Four electrons in a harmonic trap with a barrier, in one dimension

Four electrons (ħ = m = 1) move in the continuum on the whole line, in the potential v(x) = 0.125x² + 5 exp(−(x − 0.25)²/0.25). They have the softened Coulomb repulsion w(r) = 1/√(r² + 0.25). E is the lowest singlet, and E′ the lowest triplet.

Bounds, including those on orbital energies and Onsager's cost, are rounded outwards (lower ones down, upper ones up). Gaps and the percentage recovered come from the printed numbers.

Cutting the line at ±8 with Neumann conditions can only lower E, and v ≥ 8.000 outside. With one, two, three or four electrons out there, their repulsion dropped and the rest bounded as below, the energy is at least 4.160 + 8.000 = 12.160, 2.011 + 2 × 8.000 = 18.011, 0.746 + 3 × 8.000 = 24.746 or 4 × 8.000 = 32.000. So a lower bound for |x| < 8 holds on the whole line, up to 12.160.

Inside the cuts, orbitals 1 to 6 have energies of at least 0.746, 0.969, 1.719, 2.035, 2.677, 3.062. Dropping w gives E ≥ 2 × 0.746 + 2 × 0.969 = 3.430.

Onsager: w is positive definite, so the four electrons with countercharges 0.8, 0.9, 0.8 and 0.9 at −2.5, −1.25, 1.5 and 2.75 have energy ≥ 0, self-terms included. In place of their repulsion, v gains 0.8w(|x + 2.5|) + 0.9w(|x + 1.25|) + 0.8w(|x − 1.5|) + 0.9w(|x − 2.75|), at a cost of ½(4 + 0.8² + 0.9² + 0.8² + 0.9²)w(0) + 1.44w(1.25) + 0.72w(2.75) + 1.45w(4) + 0.72w(5.25) ≤ 8.724. The new levels inside the cuts give E ≥ 2 × 3.225 + 2 × 3.469 − 8.724 = 4.664, recovering 36% of w's effect (about 3.40).

A preliminary trial state gives E ≤ 6.85. Bazley's inequality w ≥ P[P(w + c)⁻¹P]⁻¹P − c holds for any projection P and shift c > 0. If P keeps the orbital products with energy under the cutoff 6.85 + 6c, all others stay at or above 6.85, and a finite matrix gives the bound. Projected singly, the pairs in the orbitals (1,1,2,2), even or odd under exchange, would trade means for harmonic means:
pair | number | ⟨w⟩ | 1/⟨1/(w + 0.2)⟩ − 0.2
(1,1) even | 1 | 1.232 | 1.038
(1,2) odd | 3 | 0.315 − 0.011 ≈ 0.304 | 0.289
(1,2) even | 1 | 0.315 + 0.011 ≈ 0.326 | 0.296
(2,2) even | 1 | 1.255 | 1.059
First order is about 3.430 + 1.232 + 3 × 0.304 + 0.326 + 1.255 ≈ 7.155. The cutoff 8.05 keeps 99 singlets and gives 6.791. The best trial state's main configurations in the first eight orbitals have these uncertified weights.
orbitals | energy | in that matrix's lowest state | in the best trial state
(1,1,2,2) | 2 × 0.746 + 2 × 0.969 = 3.430 | 0.7750 | 0.7508
(1,2,2,3) | 0.746 + 2 × 0.969 + 1.719 = 4.403 | 0.0867 | 0.0906
(1,1,2,4) | 2 × 0.746 + 0.969 + 2.035 = 4.496 | 0.0712 | 0.0755
(1,2,2,5) | 0.746 + 2 × 0.969 + 2.677 = 5.361 | 0.0152 | 0.0175
(2,2,3,3) | 2 × 0.969 + 2 × 1.719 = 5.376 | 0.0139 | 0.0162
(1,1,4,4) | 2 × 0.746 + 2 × 2.035 = 5.562 | 0.0109 | 0.0129
(1,1,2,6) | 2 × 0.746 + 0.969 + 3.062 = 5.523 | 0.0107 | 0.0125
all others | – | 0.0164 | 0.0240

Rayleigh–Ritz with walls at ±8 gives upper bounds, and gaps are relative to w's effect, 3.40.
c | cutoff | Neumann states | lower | upper | gap | time
0.2 | 8.05 | 99 | 6.791 | 6.843 | 1.5% | 90 ms
0.5 | 9.85 | 272 | 6.815 | 6.837 | 0.65% | 0.18 s
1 | 12.85 | 962 | 6.8259 | 6.8337 | 0.23% | 0.78 s
So 6.8259 ≤ E ≤ 6.8337. The trial state has ⟨Σw⟩ ≈ 3.04 and largest natural occupations 1.939, 1.925, 0.071, 0.057.

The same method encloses the other states.
state | bound without w (inside the cuts) | main orbitals and weight | lower | upper | minus E
lowest triplet | 4.180 | (1,2,2,3), 81% | 7.2539 | 7.2600 | [0.4202, 0.4341]
lowest quintet | 5.469 | (1,2,3,4), 89% | 7.7600 | 7.7615 | [0.9263, 0.9356]
The ratio of the quintet's excitation energy to the triplet's lies in [2.133, 2.227].

Other repulsions give:
w | E | E′ − E
0.1/√(r² + 0.25) | [3.80066, 3.80133] | [0.74517, 0.74647]
0.25/√(r² + 0.25) | [4.3418, 4.3448] | [0.7342, 0.7398]
0.5/√(r² + 0.25) | [5.2125, 5.2187] | [0.6574, 0.6730]
1.5/√(r² + 0.25) | [8.246, 8.259] | [0.236, 0.269]